Quantum Max Cut on a polyhedron of 12 triangles and 2 quadrilaterals

On 10 qubits, hᵢⱼ = (1 − SWAPᵢⱼ)/2 projects on a singlet. Bound the top eigenvalue λ of Σ hᵢⱼ over the 22 edges 1–2, 1–4, 1–10, 2–3, 2–5, 2–7, 2–10, 3–4, 3–5, 4–5, 4–9, 4–10, 5–6, 5–7, 5–9, 6–7, 6–9, 7–8, 7–10, 8–9, 8–10, 9–10.

Bounds are rounded outwards (lower ones down, upper ones up). Percentages come from the printed bounds, and the share of λ that the matching achieves is rounded down.

Any state's score bounds λ from below. A maximum cut, {1,3,5,7,9,10} | {2,4,6,8}, misses 1–10, 3–5, 5–7, 5–9, 7–10, 9–10, and scores 16/2 as a product state. Singlets on the matching 1–10, 2–3, 4–9, 5–6, 7–8 leave 1/4 on the other edges, and score 5 + 17/4 = 9.25.

From above, a star of d edges has Σh ≤ (d+1)/2, so the positive parts of 2⟨h⟩ − 1 form a fractional matching. Its dual, yᵢ + yⱼ ≥ 1 with y = 1/2 on every vertex, gives λ ≤ (22 + 5)/2 = 13.5.

Squares of Hermitian operators are nonnegative, and expand by h² = h and {hᵢⱼ, hᵢₖ} = (hᵢⱼ + hᵢₖ − hⱼₖ)/2. Images are under the 8 symmetries generated by (1 3)(5 10)(6 8), (2 4)(7 9) and (1 8)(2 7)(3 6)(4 9).
  (9 − 4(h₁,₂ + h₂,₃) − 3(h₂,₅ + h₂,₇ + h₂,₁₀))² = 81 − 30(h₁,₂ + h₂,₃) − 24(h₂,₅ + h₂,₇ + h₂,₁₀) − 8h₁,₃ − 6(h₁,₅ + h₁,₇ + h₁,₁₀ + h₃,₅ + h₃,₇ + h₃,₁₀) − 4.5(h₅,₇ + h₅,₁₀ + h₇,₁₀), weight 4, 4 images
  (10 − 4(h₁,₂ + h₂,₃ + h₂,₅ + h₂,₁₀) − 3h₂,₇)² = 100 − 34(h₁,₂ + h₂,₃ + h₂,₅ + h₂,₁₀) − 27h₂,₇ − 8(h₁,₃ + h₁,₅ + h₁,₁₀ + h₃,₅ + h₃,₁₀ + h₅,₁₀) − 6(h₁,₇ + h₃,₇ + h₅,₇ + h₇,₁₀), weight 1, 4 images
  (3 − 2(h₁,₂ + h₁,₁₀ + h₂,₁₀))² = 9 − 6(h₁,₂ + h₁,₁₀ + h₂,₁₀), weight 15, 8 images
The weighted sum is ≥ 0, with constant 4×4×81 + 4×100 + 8×15×9 = 2776. Dropping non-edges, each coefficient of −h should reach 244:
  8 edges like 1–2: 4×30 + 34 + 15×6 = 244
  1–10, 3–5, 5–6, 8–10: 2×4×6 + 2×8 + 2×15×6 = 244
  8 edges like 2–5: 4×24 + 4×4.5 + 34 + 6 + 15×6 = 244
  2–7, 4–9: 2×4×24 + 2×27 = 246
So λ ≤ 2776/244 < 11.3771.

Diagonalization certifies 10.52204 ≤ λ ≤ 10.52205. Measured from the lower end, the stars are 28% off and these squares 8.1%. At level k of a hierarchy, a semidefinite program finds the best sum of squares of degree-k polynomials in Paulis or swaps:
  Pauli level 1 (12 moments): λ ≤ 14.4593, 37% off
  swap level 1 (121 moments): λ ≤ 10.7830, 2.5% off
  Pauli level 2 (121 moments, 0.1 s): λ ≤ 10.6299, 1.0% off
  swap level 1 plus products of two edges (554 moments, 1 s): λ ≤ 10.52205, <0.001% off

Uncertified ⟨h⟩ at swap level 1 (in brackets, the top eigenstate), for one edge of each symmetry class: 0.59 (0.61) on 1–2, 0.45 (0.29) on 1–10, 0.42 (0.46) on 2–5, 0.46 (0.40) on 2–7.

Total spin 5 scores 0. For each lower total spin S, the top eigenvalue, and its bound from swap level 1 with ⟨hS²⟩ = S(S+1)⟨h⟩ imposed:
  S = 4, irrep [9,1], dimension 10 − 1 = 9: 4; bound 4.001
  S = 3, irrep [8,2], dimension 45 − 10 = 35: 7.121; bound 7.177
  S = 2, irrep [7,3], dimension 120 − 45 = 75: 8.838; bound 9.182
  S = 1, irrep [6,4], dimension 210 − 120 = 90: 10.288; bound 10.473
  S = 0, irrep [5,5], dimension 252 − 210 = 42: 10.522; bound 10.717
Only S = 0 has a bound reaching λ.

By the printed squares alone, the matching achieves 9.25/11.3771 ≥ 81.3% of λ.